The F1–C2 π bond order in hexafluorobenzene from density matrices under an energy cap

Hexafluorobenzene, C₆F₆, has the SMILES Fc1c(F)c(F)c(F)c(F)c1F, whose order numbers its heavy atoms. It is held planar, with these (y, z) in Å and their images under y → −y and z → −z: F1 (0, 2.73), C2 (0, 1.39), C3 (−1.21, 0.70), F4 (−2.36, 1.37). Ĥ is the Coulomb Hamiltonian of 8 of its 18 valence π electrons (82 electrons in all are frozen) in 7 orbitals: π₆² π₇² π₈² π₉² of Hartree–Fock (RHF) in 6-31G, and the 3 virtual π combinations closest to the STO-3G space. Its rounded integrals define a finite-basis problem, not the continuum one. Energies are in mEh, with totals counted from E(RHF) = −823.488 Eh. The Fock levels are π₆ −727 (18% each on F1 and F8), π₇ −557, π₈ −414 (27% each on C2 and C7), π₉ −411, π₁₀ 117, π₁₁ 120 (31% each on C2 and C7) and π₁₂ 341. Percentages are uncertified weights of orbitals on atoms and, below, of vectors in excitations i → a of the RHF determinant (only the largest are listed).

ψ is the lowest of 139 ¹Ag states (in D₂h), and A is the F1–C2 π bond order, ½(u†v + v†u) summed over spin, for their atomic p_x orbitals u and v, averaged over its D₂h images. Operators are projected on these states. Atomic orbitals are the valence STO-3G functions, projected on all valence π orbitals, inactive ones included, and Löwdin-orthogonalized. Enclose ⟨A⟩ in ψ by semidefinite programs over the 203 elements of the one- and two-electron density matrices, given the electron number N, the spin S and an upper bound U on the energy. Bounds are rounded outwards. Widths are taken from the printed bounds; other table entries, intermediate steps and diagnostics use unrounded values.

The one-electron matrix of A has the rounded eigenvalues −0.228, −0.177, 0 (×3), 0.013, 0.107, and the frozen electrons add 0.570. Filling the unrounded ones from either end with 4 pairs gives A₋ = −0.24 ≤ A ≤ A₊ = 0.81. Shell by shell, RHF gives 0.5704 (frozen electrons) + 2×0.0441 (π₆) − 2×0.0821 (π₇) − 2×0.1301 (π₈) ≈ 0.234. Every state has ⟨O†O⟩ ≥ 0 for O ~ aa (D), a†a† (Q) and a†a (G), and ⟨O†O + OO†⟩ ≥ 0 for aaa (T1) and a†aa (T2). For O ~ a†a that keep its spin and spatial symmetry, the eigenstate ψ also obeys 4 Brillouin equations ⟨[Ĥ, O]⟩ = 0 (B) and, being the lowest, stability, ⟨[O†, [Ĥ, O]]⟩ ≥ 0 (St). So ⟨A⟩ lies between the extremes of A over all density matrices that pass these tests and have ⟨Ĥ⟩ ≤ U; no gap is needed. With U = −62.96, from full CI, verified dual solutions give these intervals, whose widths are in units of 0.00622, the distance from RHF's 0.23429 to the uncertified true 0.24051:
conditions | largest block | seconds | energy ≥ | ⟨A⟩ | width
D and occupations ≤ 2 | 11 | 0.18 | −1136 | [−0.24, 0.81] | 170
DQ | 11 | 0.18 | −273 | [0.10, 0.44] | 55
DQG | 15 | 0.38 | −72.6 | [0.194, 0.290] | 15
DQG + B | 15 | 0.36 | −72.6 | [0.230, 0.255] | 4.0
DQG + T1 + T2 | 93 | 6.5 | −63.29 | [0.231, 0.250] | 3.1
DQG + T1 + T2 + B | 93 | 6.6 | −63.29 | [0.2387, 0.2425] | 0.61

B removes 74% of the DQG width. It cannot raise the energy bound, since the relaxed set is closed under orbital rotations. T1 and T2 take the distance from that bound to U from 9.64 to 0.33, for which a square-root law predicts a width of 0.096×√(0.33/9.64) ≈ 0.018; it is 0.019. Keeping occupations between 0 and 2, DQG + B gives [0.226, 0.261] without D, [0.227, 0.259] without Q and [0.19, 0.40] without G.

On states of this N and S, with the squares O†O sorted by O's spin, the DQG certificates read, with rounded multipliers, A − 0.194 ⪰ 0.00243(U − Ĥ) + squares, whose mean in ψ includes 37% from triplet G, 26% from singlet G and 16% from singlet D; and 0.290 − A ⪰ 0.00253(U − Ĥ) + squares, whose mean in ψ includes 34% from triplet G, 27% from singlet G and 24% from singlet D. DQG's extreme one-electron density matrices (uncertified) differ most in:
element | of A | at the minimum | in ψ | at the maximum
π₇–π₁₁ | 0.095 | −0.127 | −0.0003 | 0.120
π₆–π₁₂ | 0.081 | −0.068 | 0.006 | 0.079
π₈–π₁₂ | 0.073 | −0.066 | 0.001 | 0.078
π₈ | −0.13 | 1.919 | 1.918 | 1.898
The minimum has |⟨[Ĥ, O]⟩| = 150 for the rotation of π₇ into π₁₁, and a violated doublet T2 condition, led by a†(π₁₁) a(π₁₂) a(π₈). The maximum has |⟨[Ĥ, O]⟩| = 140 for the rotation of π₇ into π₁₁, and a violated doublet T2 condition, led by a†(π₁₀) a(π₁₂) a(π₉).

Looser caps give these intervals, beside the extremes over genuine states under the same cap:
cap U | all ¹Ag states (uncertified) | DQG | DQG + B | DQG + B + St
none | – | [−0.24, 0.81] | [−0.09, 0.63] | [0.02, 0.55]
0 (RHF) | [0.12, 0.37] | [0.11, 0.38] | [0.204, 0.287] | [0.204, 0.287]
−59.1 (CISD) | [0.210, 0.271] | [0.18, 0.30] | [0.227, 0.258] | [0.227, 0.258]
−62.96 (full CI) | [0.2398, 0.2413] | [0.194, 0.290] | [0.230, 0.255] | [0.230, 0.255]

Under the RHF and CISD caps, DQG + B gives a narrower interval than perfect knowledge of which density matrices belong to states would. With no cap, B and St leave 50% of DQG's interval, and B alone 69%. The RHF value, 0.23429, is first excluded by DQG + T1 + T2 + B, and that proves that correlation in this space raises ⟨A⟩ by 0.0044 to 0.0083.